A donor in a parabolic dot

The confinement has ω_x = 2, ω_y = 2 and ω_z = 0.5. In effective atomic units and without spin, H = ½p² + 2x² + 2y² + 0.125z² − 1/r. Enclose E, the lowest level with L_z = m = 1 and odd parity under z → −z, in the 3D continuum.

Bounds, including intermediate ones, are rounded outwards (lower ones down, upper ones up). Gaps and percentages come from the printed numbers.

Expanded, H = H₀ − 1/r with H₀ = ½p² + 2ρ² + 0.125z², where ρ² = x² + y². Its transverse frequency is 2. Its spectrum in the sector starts at E₀ = 2·2 + 1.5·0.5 = 4.75.

Dropping the harmonic terms leaves the Coulomb level n = 3, so E ≥ −1/18. The tangent 2ρ² ≥ 1.9974 − 0.49875/ρ² turns |m| = 1 into 0.05 and n into 2.05, so dropping the well in z, E ≥ 1.8784. Giving 0.07p² to the attraction puts its level n = 3 at −(1/18)/0.14. Then H₀ − 0.07p² starts at 4.75·√0.86 ≥ 4.4049. Together, E ≥ 4.0080. From above, the trial function r² e^(−λr) with nℓ = 3d has ⟨H⟩ = 0.5λ² − (1/3)λ + 16.75/λ², and λ = 2.5 gives E ≤ 4.9717.

To prove E ≥ ε, show that H − ε has no negative eigenvalue. For a share t of the kinetic energy, write H − ε = [t(p² + λ²)/2 − 1/r] + W. The bracket is diagonal in the Sturmians, which are Coulomb functions with the common exponent λ and ⟨1/r⟩ = 1. Its entries are tλn − 1, with n = radial nodes + ℓ + 1, so only the first few are negative. If W ≥ 0, then W ≥ WP(PWP)⁻¹PW for any projector P (Aronszajn), and with P on a few Sturmians that leaves a finite matrix. For one function φ, with w = ⟨s, Wφ⟩ on each Sturmian s, the determinant changes sign, so that one negative eigenvalue is lifted, if ⟨φ, Wφ⟩ + Σw²/(tλn − 1) < 0. Sturmians left out of a table have w = 0.

Take t = 0.098, λ = 3 and ε = 4.07. Then H₀ − 0.049p² starts at 4.75·√0.902 ≥ 4.5112. That is at least ε + tλ²/2 = 4.511, so W ≥ 0. For the single Sturmian φ with nℓ = 3d,
  Wφ = [8.118/r − 8.57 + 2ρ² + 0.125z²]φ.
The table has each operator's element between s and φ at λ = 1. By scaling, w is their sum with the weights −8.57/3 ≈ −2.8567, 2/3³ ≈ 0.074074 and 0.125/3³ ≈ 0.0046296, plus 8.118 for s = φ.
s (nℓ) | overlap | ρ² | z² | w | tλn − 1 | w²/(tλn − 1)
3d | 3 | 24 | 18 | 1.409 | −0.118 | −16.82
4d | −√6/2 | −12√6 | −9√6 | 1.219 | 0.176 | 8.443
5d | 0 | 24√21/7 | 18√21/7 | 1.218 | 0.47 | 3.156
5g | 0 | −30√14/7 | 30√14/7 | −1.114 | 0.47 | 2.640
6d | 0 | −6√14/7 | −9√14/14 | −0.2487 | 0.764 | 0.08096
6g | 0 | 6√35/7 | −6√35/7 | 0.3521 | 0.764 | 0.1623
The last column and ⟨φ, Wφ⟩ = 1.409 add up to −0.93 < 0. That lifts the bracket's only negative entry, so E ≥ 4.07.

Now P takes all Sturmians with n ≤ N. The upper bound is Rayleigh–Ritz's in the same shells, with its own λ, and both are checked in interval arithmetic.
N | functions | λ | t | lower | upper | gap/binding | seconds, given λ
3 | 1 | 2.8 | 0.106 | 4.075 | 4.98 | 1.5 | 0.02
4 | 2 | 3.5 | 0.078 | 4.083 | 4.74 | 1.1 | 0.02
5 | 4 | 3 | 0.0914 | 4.113 | 4.33 | 0.35 | 0.02
7 | 9 | 3 | 0.09 | 4.1262 | 4.180 | 0.087 | 0.03
9 | 16 | 4 | 0.05931 | 4.1322 | 4.149 | 0.027 | 0.04
12 | 30 | 4 | 0.05913 | 4.13428 | 4.1359 | 0.0026 | 0.05
16 | 56 | 4 | 0.05912 | 4.1344881 | 4.134524 | 5.8e-5 | 0.09
22 | 110 | 4 | 0.05912 | 4.13449102 | 4.13449147 | 7.3e-7 | 0.08
The binding energy obeys 0.61550853 ≤ E₀ − E ≤ 0.61550898, and relative gaps use its lower end. The earlier lower bounds fall short of the best upper one by 681% (free atom), 367% (tangent), 21% (shared kinetic energy) and 10% (one-function projection).

Keeping only the lowest angular momenta, at N = 16 and the same λ, with t searched afresh:
max ℓ | its weight in ψ at N = 22 (uncertified) | lower | upper
2 | 0.7616 | 4.093 | 4.65
4 | 0.1967 | 4.127 | 4.26
6 | 0.0353 | 4.1332 | 4.165
8 | 0.0055 | 4.13428 | 4.1407
10 | 7.8e-4 | 4.13445 | 4.1357

The best Ritz function's moments (uncertified), with the first trial's in brackets, are ⟨1/r⟩ ≈ 0.647 (0.833), ⟨ρ²⟩ ≈ 0.969 (1.28) and ⟨z²⟩ ≈ 2.33 (0.960).

Varying a factor on the confining frequencies:
factor | E₀ | binding at least | at most
0.3 | 1.425 | 0.35130 | 0.35131
0.7 | 3.325 | 0.52007 | 0.52008
1 | 4.75 | 0.61550 | 0.61551
1.4 | 6.65 | 0.72257 | 0.72258

The sector's lowest level of H + gρ² is concave in g, and its slope is the mean ⟨ρ²⟩. So the chords between lower bounds at ±g and E ≤ 4.13449147 enclose that mean.
g | lower at g | lower at −g | mean ≥ | ≤
0.6 | 4.67904070 | 3.50333832 | 0.90 | 1.06
0.06 | 4.19221711 | 4.07591684 | 0.962 | 0.977
0.006 | 4.14030051 | 4.12866892 | 0.9681 | 0.9705